A renormalized lower bound for a spin-½ chain with XXX, XZ, ZX and Z terms

Each site n ∈ ℤ has a spin ½, with Pauli matrices Xₙ, Yₙ, Zₙ, and

H = Σₙ [XₙXₙ₊₁Xₙ₊₂ + XₙZₙ₊₁ + ZₙXₙ₊₁ − 0.25 Zₙ].

Bound the ground-state energy per site, e, by consistent marginals that a matrix-product tensor compresses.

Bounds are rounded outwards (lower ones down, upper ones up). Gaps come from the printed numbers.

Take the matrix-product state with A(↑) = [[7, 1], [−1, −2]] and A(↓) = [[−4, 2], [−2, 2]]. On the entries 11, 12, 22 of a symmetric M, its transfer map M → ΣAMAᵀ is [[65, −2, 5], [1, −27, 2], [5, −4, 8]], with leading eigenvalue 65.41. Contracting with the left and right fixed points [[0.921, −0.012], [−0.012, 0.079]] and [[0.921, 0.012], [0.012, 0.079]] (shown rounded) gives ⟨XₙXₙ₊₁Xₙ₊₂⟩ = −0.55095, ⟨XₙZₙ₊₁⟩ = −0.49995, ⟨ZₙXₙ₊₁⟩ = −0.49995 and ⟨Zₙ⟩ = 0.50510, so e ≤ −1.6771. Bond dimension χ = 32 gives e ≤ −1.680909. The best product state found has −1.641537, which puts the correlation energy at about 0.039372. Gaps to −1.680909, in brackets below, are fractions of that.

Minimizing the energy over density matrices of a window whose left and right marginals agree gives e ≥ −1.824 on 3 sites (363%), −1.726 on 4 (115%), −1.6878 on 5 (18%), −1.6856 on 6 (12%) and −1.68156 on 7 (1.7%), the last in 4 s.

Beyond six sites, keep only ω = (1⊗W⊗1)ρ(1⊗W⊗1)ᵀ, of side 4χ², where W sends the inner spins to the product of their matrices: ↑↑ → [[48, 5], [−5, 3]], ↑↓ → [[−30, 16], [8, −6]], ↓↑ → [[−30, −8], [−16, −6]], ↓↓ → [[12, −4], [4, 0]], and so on. If R and L multiply in one more spin's matrix on the right and on the left, the next length's ω′ ⪰ 0 has tr_right ω′ = (1⊗R)ω(1⊗R)ᵀ and tr_left ω′ = (L⊗1)ω(L⊗1)ᵀ. The true state meets all these conditions whatever the tensor, so each entry below is a lower bound on e. A column ends when it stalls, closes the gap or grows costly.

sites | side of ρ | the tensor above | a χ = 3 tensor with energy −1.680875 | a χ = 4 tensor with energy −1.680888
8 | 256 | −1.68166 (1.9%), 0.4 s | −1.68156 (1.7%), 1 s | −1.68156 (1.7%), 4 s
12 | 4096 | −1.68131 (1.0%), 0.6 s | −1.680943 (0.086%), 3 s | −1.680933 (0.061%), 19 s
16 | 65536 | −1.68130 (0.99%), 0.9 s | −1.680928 (0.048%), 4 s | −1.680915 (0.015%), 37 s
24 | 2²⁴ | −1.68130 (0.99%), 1 s | −1.680927 (0.046%), 7 s | −1.680915 (0.015%), 72 s
32 | 2³² | not run | −1.680927 (0.046%), 12 s | not run

Compression leaves a gap of 0.000006 at best in this table, 109 times smaller than the 0.000651 of seven full sites. A random χ = 2 tensor gives −1.68137 (1.2%) on 12 sites. Altogether −1.680915 ≤ e ≤ −1.680909. The lower bound comes from the table's entry for 24 sites and χ = 4, and the upper from the state with χ = 32, by separate certificates that are not printed.

uncertified mean | optimum on 24 sites, χ = 4 | a trial state of large χ
XₙXₙ₊₁Xₙ₊₂ | −0.5516 | −0.5516
XₙZₙ₊₁ | −0.5008 | −0.5008
ZₙXₙ₊₁ | −0.5008 | −0.5008
Zₙ | 0.5105 | 0.5105